Bounds on the charge dispersion of a superconducting island with Josephson energy −12 cos φ − 5 cos 2φ + 1.2 cos 4φ

A superconducting island has H = 4(n − g)² + V in units of its charging energy e²/2C, with V = −12 cos φ − 5 cos 2φ + 1.2 cos 4φ. The phase φ has period 2π, and n = −i d/dφ counts Cooper pairs, with no cut-off. The offset charge is g. V has a local minimum of −15.8 at φ = 0; local minima of 7.19 at φ ≈ ±2.48; local maxima of 8.14 at φ ≈ ±1.93; a local maximum of 8.20 at φ = π. Bound the charge dispersion, Δ, which is the ground energy at g = ½ minus that at g = 0.

Bounds, including derived ones, are rounded outwards (lower ones down, upper ones up). The relative width of Δ's interval comes from the printed numbers.

Gauging g away makes ψ periodic at g = 0 and antiperiodic at g = ½. Let E₀ be the lowest periodic level, and E₊ and E₋ the lowest even and odd antiperiodic ones, so that Δ = min(E₊, E₋) − E₀. In z = cos φ, V = 9.6z⁴ − 19.6z² − 12z + 6.2. Each of these states has the sign of a known function G, so μₜ = ∫zᵗ Gψ dφ are moments of a positive measure (Handy and Bessis). Write (H − E)Gh = GR, with primes for d/dz. Then ∫GRψ = 0 for h = zᵗ is their recursion, and their Hankel minors are nonnegative.
For E₀, with G = 1 and μ₀ = 1:
  R = (4z² − 4)h″ + 4zh′ + (9.6z⁴ − 19.6z² − 12z + 6.2 − E)h
  9.6μₜ₊₄ − 19.6μₜ₊₂ − 12μₜ₊₁ + [0.2(20t² + 31) − E]μₜ − 4t(t − 1)μₜ₋₂ = 0
  μ₄ = (−31 + 5E + 60μ₁ + 98μ₂)/48
  μ₅ = (−51μ₁ + 5Eμ₁ + 60μ₂ + 98μ₃)/48
  μ₆ = (−559 + 245E + 2940μ₁ + 2138μ₂ + 120Eμ₂ + 1440μ₃)/1152
  μ₂μ₄ − μ₃² = (−31μ₂ + 5Eμ₂ + 60μ₁μ₂ + 98μ₂² − 48μ₃²)/48 ≥ 0
For E₊, with G = cos(φ/2) and μ₀ = 1:
  R = (4z² − 4)h″ + (8z − 4)h′ + (9.6z⁴ − 19.6z² − 12z + 7.2 − E)h
  9.6μₜ₊₄ − 19.6μₜ₊₂ − 12μₜ₊₁ + [0.8(5t² + 5t + 9) − E]μₜ − 4tμₜ₋₁ − 4t(t − 1)μₜ₋₂ = 0
  μ₄ = (−36 + 5E + 60μ₁ + 98μ₂)/48
  μ₅ = (20 − 76μ₁ + 5Eμ₁ + 60μ₂ + 98μ₃)/48
  μ₆ = (−804 + 245E + 3900μ₁ + 1058μ₂ + 120Eμ₂ + 1440μ₃)/1152
  μ₂μ₄ − μ₃² = (−36μ₂ + 5Eμ₂ + 60μ₁μ₂ + 98μ₂² − 48μ₃²)/48 ≥ 0
For E₋, with G = sin(φ/2) and μ₀ = 1:
  R = (4z² − 4)h″ + (8z + 4)h′ + (9.6z⁴ − 19.6z² − 12z + 7.2 − E)h
  9.6μₜ₊₄ − 19.6μₜ₊₂ − 12μₜ₊₁ + [0.8(5t² + 5t + 9) − E]μₜ + 4tμₜ₋₁ − 4t(t − 1)μₜ₋₂ = 0
  μ₄ = (−36 + 5E + 60μ₁ + 98μ₂)/48
  μ₅ = (−20 − 76μ₁ + 5Eμ₁ + 60μ₂ + 98μ₃)/48
  μ₆ = (−804 + 245E + 1980μ₁ + 1058μ₂ + 120Eμ₂ + 1440μ₃)/1152
  μ₂μ₄ − μ₃² = (−36μ₂ + 5Eμ₂ + 60μ₁μ₂ + 98μ₂² − 48μ₃²)/48 ≥ 0

An h with R > 0 contradicts this, and so excludes E. For G = 1 and E = −9.3,
  h = −z⁴ − 200z³ − 300z² − 330z − 120
  h′ = −4z³ − 600z² − 600z − 330
  h″ = −12z² − 1200z − 600
  R = −9.6z⁸ − 1920z⁷ − 2860.4z⁶ + 764z⁵ + 7048.5z⁴ − 232z³ − 3090z² − 195z + 540
R is positive for −1 < z < 1, with minimum 34 at z ≈ 0.550. Here h changes sign at z ≈ −0.528. Kept only where h < 0, so that hR < 0, the test function is a trial state of energy below E, so E₀ < −9.3.
For G = cos(φ/2) and E = −10.2,
  h = z² + 0.4z + 0.6
  h′ = 2z + 0.4
  h″ = 2
  R = 9.6z⁶ + 3.84z⁵ − 13.84z⁴ − 19.84z³ + 24.84z² − 5.04z + 0.84
R is positive for −1 < z < 1, with minimum 0.21 at z ≈ 0.936. As h > 0 too, the local energy E + R/h exceeds E, and E₊ > −10.2 (Barta).
The table has the best bounds found as more moments are used, each with an exactly checked h. Diagonalization guides the search for E.

moments up to | E₀ | E₊ | E₋ | Δ | seconds
z⁴ | [−15.9, 8.4] | [−14.9, 9.3] | [−15.0, 9.3] | ≤ 25.2 | 0.1
z⁶ | [−10.6, −6.4] | [−10.03, −8.2] | [−1.7, 7.8] | ≤ 2.4 | 0.1
z⁸ | [−9.93, −9.39] | [−9.87, −9.48] | [2.12, 2.80] | ≤ 0.45 | 0.1
z¹⁰ | [−9.686, −9.633] | [−9.669, −9.650] | [2.26, 2.42] | ≤ 0.036 | 0.1
z¹² | [−9.6607, −9.6590] | [−9.6588, −9.6575] | [2.3266, 2.3280] | [0.0002, 0.0032] | 0.2
z¹⁶ | [−9.6598218, −9.6598203] | [−9.6581870, −9.6581854] | [2.3273647, 2.3273672] | [0.0016333, 0.0016364] | 0.3

The last interval for Δ has a width of 0.0019 times its midpoint. At g = ½ the ground state is even about φ = 0 in this gauge, and the first excitation energy lies in [11.9855501, 11.9855542].

The same method gives Δ as the capacitance is scaled, with V and the unit of energy kept. The factor 3 was not tried, as diagonalization gives too small a Δ there.

factor | Δ
0.5 | [0.0565320, 0.0565339]
1 | [0.0016333, 0.0016364]
2 | [0.0000111221, 0.0000111241]